A conformal image of the disc, of degree 9

The region is the image of |z| < 1 under f = z + z²/20 + z⁵/25 + z⁷/70 + 3z⁸/80 − z⁹/90. Bound the lowest eigenvalue λ of the continuum −∇² with a hard wall.

Bounds are rounded outwards (lower ones down, upper ones up). Gaps and percentages come from the printed bounds.

Here f′ = 1 + z/10 + z⁴/5 + z⁶/10 + 3z⁷/10 − z⁸/10, and 1/10 + 1/5 + 1/10 + 3/10 + 1/10 ≤ 1, so Re f′ > 0 and f is one-to-one. Pulled back to the disc, with z = r exp(iθ), the problem is −∇²ψ = λ|f′|²ψ. The area is π(1 + 1/200 + 1/125 + 1/700 + 9/800 + 1/900) ≤ 1.02679π, so with j = 2.4048255…, Faber–Krahn gives λ ≥ j²/1.02679 ≥ 5.632. The trial state 1 − r² gives λ ≤ 1/(1/6 + 1/2400 + 1/5250 + 1/50400 + 1/8000 + 1/99000) ≤ 5.973. The torsion function solves −∇²w₁ = |f′|² term by term:

source | term of w₁ | ∫source×w₁/π
1 | (1 − r²)/4 | 0.126135
r²/100 | (1 − r⁴)/1600 | 0.000421
r⁸/25 | (1 − r¹⁰)/2500 | 0.000338
r¹²/100 | (1 − r¹⁴)/19600 | 0.000045
9r¹⁴/100 | 9(1 − r¹⁶)/25600 | 0.000318
r¹⁶/100 | (1 − r¹⁸)/32400 | 0.000028
r/5 × cos θ | (r − r³)/40 × cos θ | 0.000419
3r¹³/50 × cos θ | 3(r − r¹⁵)/11200 × cos θ | 0.000010
−3r¹⁵/50 × cos θ | −(r − r¹⁷)/4800 × cos θ | −0.000008
r¹⁰/25 × cos 2θ | (r² − r¹²)/3500 × cos 2θ | 2×10⁻⁷
−r¹⁴/50 × cos 2θ | −(r² − r¹⁶)/12600 × cos 2θ | −7×10⁻⁸
r⁵/25 × cos 3θ | (r³ − r⁷)/1000 × cos 3θ | 0.000003
3r¹¹/25 × cos 3θ | 3(r³ − r¹³)/4000 × cos 3θ | 0.000004
2r⁴/5 × cos 4θ | (r⁴ − r⁶)/50 × cos 4θ | 0.000129
−r¹²/25 × cos 4θ | −(r⁴ − r¹⁴)/4500 × cos 4θ | −0.000004
r⁷/50 × cos 5θ | (r⁵ − r⁹)/2800 × cos 5θ | 1×10⁻⁷
r⁶/5 × cos 6θ | (r⁶ − r⁸)/140 × cos 6θ | 0.000016
3r⁸/50 × cos 6θ | 3(r⁶ − r¹⁰)/3200 × cos 6θ | 0.000004
3r⁷/5 × cos 7θ | 3(r⁷ − r⁹)/160 × cos 7θ | 0.000076
−r⁹/50 × cos 7θ | −(r⁷ − r¹¹)/3600 × cos 7θ | −0.000002
−r⁸/5 × cos 8θ | −(r⁸ − r¹⁰)/180 × cos 8θ | 0.000006

The last column adds up to m₁ ≤ 0.12794. The disc with the same torsional rigidity πm₁ has a lower level (Kohler-Jobin), so λ ≥ j²/√(8m₁) ≥ 5.7163. Iterate −∇²wₙ₊₁ = |f′|²wₙ exactly, with mₙ = ∫|f′|²wₙ/π and m₀ = area/π. Then wₙ has the energy m₂ₙ₋₁/m₂ₙ, an upper bound, and the variance m₂ₙ₋₂/m₂ₙ − (m₂ₙ₋₁/m₂ₙ)². From below, Payne–Rayner's (∫ψ)² ≥ (4π/λ)∫ψ² gives λ²ⁿ⁺¹ ≥ 4/m₂ₙ, and Temple can use λ₂ ≥ 11.2, twice Faber–Krahn's bound (Krahn–Szegő).

n | m₂ₙ₋₁ | m₂ₙ | variance | Payne–Rayner | Temple | upper | Temple's gap/upper | time so far
1 | 0.1279382 | 0.02142870 | 12.27 | 5.7150 | 3.624 | 5.971 | 39% | 8 ms
2 | 0.003706283 | 0.0006443811 | 0.173 | 5.7356 | 5.719 | 5.7517 | 0.57% | 60 ms
3 | 0.0001121385 | 1.951837×10⁻⁵ | 0.0058 | 5.7385 | 5.7442 | 5.7453 | 0.019% | 0.2 s

The best mixtures of the first two, three and four iterates put λ in [5.731, 5.747], [5.745011, 5.745048] and [5.745046, 5.745047]. Against the last upper bound, Faber–Krahn is 2.0% too low, and Kohler-Jobin 0.50%.